The order of the low levels of OLi⁹⁺ at R = 1.25 bohr

Two electrons move in the continuum around fixed nuclei: O and Li are a distance R apart, where R = 1.25. In atomic units Ĥ = h₁ + h₂ + 1/r₁₂, with h = −∇²/2 − 8/r_O − 3/r_Li. Energies omit the nuclear repulsion, 24/1.25 = 19.2. The point group is C∞v, of whose rotations about the z axis only multiples of 45° are used to sort the states. Levels are numbered 1¹Σ⁺, 2¹Σ⁺, … in each sector. How much of their order can be proved?

Bounds are rounded outwards (lower ones down, upper ones up). Gaps come from the printed numbers.

The states of h below −3.92 are counted by the eigenvalues above 1 of its Birman–Schwinger kernel. Expanding that in 1300 Sturmians, with a bound on the rest, shows that eigenvalue number 19 is at most 0.968, so there are only 18: 8×σ + 4×π + δ. Gaussian orbitals |i⟩ approximate those, and 3×π + 6×σ + δ more allow for correlation. Bounds on their residuals prove h ≥ Σ eᵢ|i⟩⟨i| − 3.92(1 − P), where P projects on all 32. These are the main ones used below, with their radius about the centre of charge, their mean inverse distance from each kind of centre (which shows where they sit) and their e:

orbital | √⟨r²⟩ | ⟨1/r_O⟩ | ⟨1/r_Li⟩ | e
1σ | 0.402 | 8.00 | 0.80 | −34.409
2σ | 0.746 | 1.47 | 2.04 | −11.992
1π | 0.731 | 2.01 | 0.79 | −10.310
3σ | 0.943 | 2.05 | 0.62 | −9.831
4σ | 0.91 | 1.48 | 2.37 | −9.338
2π | 1.2 | 0.98 | 1.08 | −6.324
5σ | 1.4 | 0.89 | 0.85 | −5.691
1δ | 1.3 | 0.96 | 0.69 | −5.479
3π | 1.6 | 0.95 | 0.55 | −5.109
6σ | 1.8 | 0.96 | 0.44 | −4.833

Without repulsion a configuration has its bare energy, the sum of its e. A state with an electron outside P is only known to lie above −34.409 − 3.92 = −38.329, a ceiling on every bound from these orbitals. Bazley's projection restores part of the repulsion: by Cauchy–Schwarz, 1/r₁₂ is at least the operator that is (Q r₁₂ Q)⁻¹ on a set Q of configurations and 0 elsewhere, so that replacement lowers every level. Here Q holds all 1024 products, and the true Ĥ in the same space gives upper bounds (7.7 s). Each gap is relative to the level's distance below the one-electron ion at −34.402.

level | leading configuration (uncertified) | its bare energy | lower | upper | gap
1¹Σ⁺ | (1σ)² over 99% | −34.409 − 34.409 = −68.818 | −64.336 | −63.949 | 1.3%
1³Σ⁺ | 1σ 2σ 97% | −34.409 − 11.992 = −46.401 | −45.190 | −45.169 | 0.20%
2¹Σ⁺ | 1σ 2σ 95% | −34.409 − 11.992 = −46.401 | −45.120 | −45.082 | 0.36%
1³Π | 1σ 1π 98% | −34.409 − 10.310 = −44.719 | −42.993 | −42.965 | 0.33%
1¹Π | 1σ 1π 97% | −34.409 − 10.310 = −44.719 | −42.829 | −42.764 | 0.78%
2³Σ⁺ | 1σ 3σ 80% | −34.409 − 9.831 = −44.240 | −42.703 | −42.678 | 0.30%
3¹Σ⁺ | 1σ 3σ 78% | −34.409 − 9.831 = −44.240 | −42.477 | −42.400 | 0.96%
3³Σ⁺ | 1σ 4σ 78% | −34.409 − 9.338 = −43.747 | −42.408 | −42.366 | 0.53%
4¹Σ⁺ | 1σ 4σ 75% | −34.409 − 9.338 = −43.747 | −42.256 | −42.177 | 1.0%
2³Π | 1σ 2π 98% | −34.409 − 6.324 = −40.733 | −39.827 | −39.778 | 0.91%
2¹Π | 1σ 2π 97% | −34.409 − 6.324 = −40.733 | −39.801 | −39.742 | 1.1%
4³Σ⁺ | 1σ 5σ 97% | −34.409 − 5.691 = −40.100 | −39.318 | −39.285 | 0.68%
5¹Σ⁺ | 1σ 5σ 96% | −34.409 − 5.691 = −40.100 | −39.298 | −39.256 | 0.87%
1³Δ | 1σ 1δ over 99% | −34.409 − 5.479 = −39.888 | −39.003 | −38.929 | 1.6%
1¹Δ | 1σ 1δ over 99% | −34.409 − 5.479 = −39.888 | −39.000 | −38.926 | 1.6%
3³Π | 1σ 3π 98% | −34.409 − 5.109 = −39.518 | −38.664 | −38.613 | 1.2%
3¹Π | 1σ 3π 98% | −34.409 − 5.109 = −39.518 | −38.631 | −38.559 | 1.7%
5³Σ⁺ | 1σ 6σ 96% | −34.409 − 4.833 = −39.242 | −38.437 | −38.390 | 1.2%

The same calculation puts every other level at −38.379 or above, so exactly 5·1 + 4·2 + 5·3 + 4·6 = 52 states lie lower, counting each level's spin and spatial degeneracy. The proved order is 1¹Σ⁺ < 1³Σ⁺ < 2¹Σ⁺ < 1³Π < 1¹Π < 2³Σ⁺ < {3¹Σ⁺, 3³Σ⁺} < 4¹Σ⁺ < {2³Π, 2¹Π} < {4³Σ⁺, 5¹Σ⁺} < {1³Δ, 1¹Δ} < {3³Π, 3¹Π} < 5³Σ⁺, with overlapping enclosures in braces.

Separate Temple–Lehmann bounds with correlated Gaussians narrow 1¹Σ⁺ to [−63.9618662, −63.9617761], 1³Σ⁺ to [−45.172763, −45.171931], 2¹Σ⁺ to [−45.0887, −45.0848], 1³Π to [−42.97139, −42.96852], 3¹Σ⁺ to [−42.4119, −42.4071] and 4¹Σ⁺ to [−42.200, −42.188].

Where one configuration makes up at least half of both a triplet and a singlet of the same symmetry, the best of these enclosures test Hund's rule. The means are those of the pure configuration in each spin:

configuration | levels | ⟨r₁₂⟩ | ⟨1/r₁₂⟩ | singlet − triplet | lower level
1σ 2σ | 1³Σ⁺, 2¹Σ⁺ | 0.930, 0.916 | 1.31, 1.47 | [0.083231, 0.087963] | triplet
1σ 1π | 1³Π, 1¹Π | 0.667, 0.633 | 1.82, 2.09 | [0.13952, 0.20739] | triplet
1σ 3σ | 2³Σ⁺, 3¹Σ⁺ | 0.721, 0.700 | 1.66, 1.99 | [0.2661, 0.2959] | triplet
1σ 4σ | 3³Σ⁺, 4¹Σ⁺ | 1.05, 1.03 | 1.27, 1.47 | [0.166, 0.220] | triplet
1σ 2π | 2³Π, 2¹Π | 1.26, 1.25 | 0.957, 0.994 | [−0.023, 0.085] | undecided
1σ 5σ | 4³Σ⁺, 5¹Σ⁺ | 1.45, 1.45 | 0.839, 0.875 | [−0.013, 0.062] | undecided
1σ 1δ | 1³Δ, 1¹Δ | 1.21, 1.21 | 0.960, 0.965 | [−0.071, 0.077] | undecided
1σ 3π | 3³Π, 3¹Π | 1.40, 1.39 | 0.908, 0.965 | [−0.018, 0.105] | undecided